Do 4dσ and 5gσ cross in OB¹²⁺?

An electron in ℝ³ has H = −½Δ − 8/r_A − 5/r_B in atomic units, with A and B fixed R apart. In ξ = (r_A+r_B)/R and η = (r_B−r_A)/R, the level 4dσ has axial angular momentum m = 0, one node in ξ and 2 nodes in η, and 5gσ has m = 0, no node in ξ and 4 nodes in η (the names are those of the united atom). Are their energies E(R) ever equal?

Bounds are rounded outwards (lower ones down, upper ones up). The column "apart by at least" and the percentage come from the printed bounds.

4dσ starts from charge 13's 4d as −169/32 − (169/84)R². 2sσ, 3pσ and 4dσ never cross, so at large R they end at −8 (n = 2 on A), −32/9 (n = 3 on A) and −25/8 (n = 2 on B), 4dσ with parabolic numbers n₁ = 1, n₂ = 0. There it is about −25/8 − 8/R + 24/(5R²).
5gσ starts from charge 13's 5g as −169/50 − 0.1561R². 1sσ, 2pσ, 3dσ, 4fσ and 5gσ never cross, so at large R they end at −32 (n = 1 on A), −25/2 (n = 1 on B), −8 (n = 2 on A), −32/9 (n = 3 on A) and −25/8 (n = 2 on B), 5gσ with parabolic numbers n₁ = 0, n₂ = 1. There it is about −25/8 − 8/R − 24/(5R²).
These series put 4dσ lower at small R and 5gσ lower at large R.

With E = −2p²/R², 2r_Ar_B(H−E) is the sum of X = −∂(ξ²−1)∂ + p²(ξ²−1) − 13Rξ on ξ > 1 and Y = −∂(1−η²)∂ + p²(1−η²) − 3Rη on |η| < 1. 4dσ pairs X's second eigenvalue α with Y's third β, and 5gσ the lowest with the fifth. As α + β grows with p and vanishes at the level, a level is above a trial energy exactly when its α + β > 0 there. On Laguerre and Legendre series, X and Y are diagonal plus a sum of squares. Dropping the squares beyond a cut gives exact floors under α and β, and zeroing the coefficients beyond it gives ceilings.
At R = 2.5 and p = 4.05, 4dσ has α ≤ −15.4 and β ≤ 14.4, so α + β ≤ −1; 5gσ has α ≥ −28.2 and β ≥ 28.8, so α + β ≥ 0.6. So 4dσ < −2(4.05/2.5)² < 5gσ.
At R = 4 and p = 6.3, 4dσ has α ≥ −22 and β ≥ 23, so α + β ≥ 1; 5gσ has α ≤ −42.9 and β ≤ 42.0, so α + β ≤ −0.9. So 5gσ < −2(6.3/4)² < 4dσ.
Hence they cross between 2.5 and 4. At 4, cuts at N Laguerre and L Legendre terms give:
N | L | 5gσ | 4dσ | apart by at least | time
3 | 6 | [−7.10, −4.51] | [−5.01, −4.60] | overlap | 6 ms
3 | 8 | [−5.52, −5.04] | [−4.88, −4.76] | 0.16 | 6 ms
3 | 10 | [−5.160, −5.125] | [−4.789, −4.781] | 0.336 | 6 ms
4 | 12 | [−5.130, −5.129] | [−4.783, −4.782] | 0.346 | 8 ms

Bisecting [2.5, 4], with cuts that enclose each level to 1/30 of their difference before rounding:
R | 4dσ | 5gσ | lower | N, L (each the larger of the two levels')
3 | [−5.176, −5.173] | [−5.254, −5.252] | 5gσ | 4, 11
2.8 | [−5.282, −5.280] | [−5.206, −5.203] | 4dσ | 4, 10
2.9 | [−5.2259, −5.2257] | [−5.2333, −5.2330] | 5gσ | 4, 11
2.85 | [−5.253, −5.252] | [−5.220, −5.219] | 4dσ | 4, 11
2.88 | [−5.2366, −5.2364] | [−5.2282, −5.2279] | 4dσ | 4, 11
2.89 | [−5.23109, −5.23107] | [−5.23060, −5.23058] | 4dσ | 4, 12
2.895 | [−5.2285, −5.2284] | [−5.2319, −5.2318] | 5gσ | 4, 12
A crossing lies in [2.89, 2.895], a range of 0.17%. The product RE falls as R grows, by the virial theorem, so the energy there is between 2.895×(−5.2285)/2.89 ≥ −5.238 and 2.89×(−5.231)/2.895 ≤ −5.221, using long cuts for 4dσ's floor at 2.895 and its ceiling at 2.89.

There, uncertified, 4dσ has kinetic energy 3.68, ⟨ξ⟩ = 1.37 and ⟨η⟩ = 0.50 in its eigenfunctions of X and Y, and 5gσ has 5.97, 1.16 and −0.07, so the slopes differ by 2.29/2.89 ≈ 0.79. Both have m = 0, yet the non-crossing rule fails, because α is a further conserved quantity: about −16.8 for 4dσ and −31.9 for 5gσ.

Since RE falls, on a stretch [x, y] the difference 4dσ − 5gσ is at least (y × 4dσ's floor at y − x × 5gσ's ceiling at x)/y:
on [7.68, 8], (7.68×4.25 − 8×4.06)/8 ≥ 0.0200;
on [7.35, 7.68], (7.35×4.31 − 7.68×4.1)/7.68 ≥ 0.0248;
on [7, 7.35], (7×4.37 − 7.35×4.14)/7.35 ≥ 0.0219;
on [6.63, 7], (6.63×4.45 − 7×4.18)/7 ≥ 0.0347;
on [6.25, 6.63], (6.25×4.53 − 6.63×4.24)/6.63 ≥ 0.0303;
on [5.89, 6.25], (5.89×4.6 − 6.25×4.3)/6.25 ≥ 0.0350;
on [5.54, 5.89], (5.54×4.68 − 5.89×4.36)/5.89 ≥ 0.0419;
on [4, 4.2], (4×5.12 − 4.2×4.73)/4.2 ≥ 0.146.
With 4 more such stretches, not shown, that excludes a crossing from 4 to 8.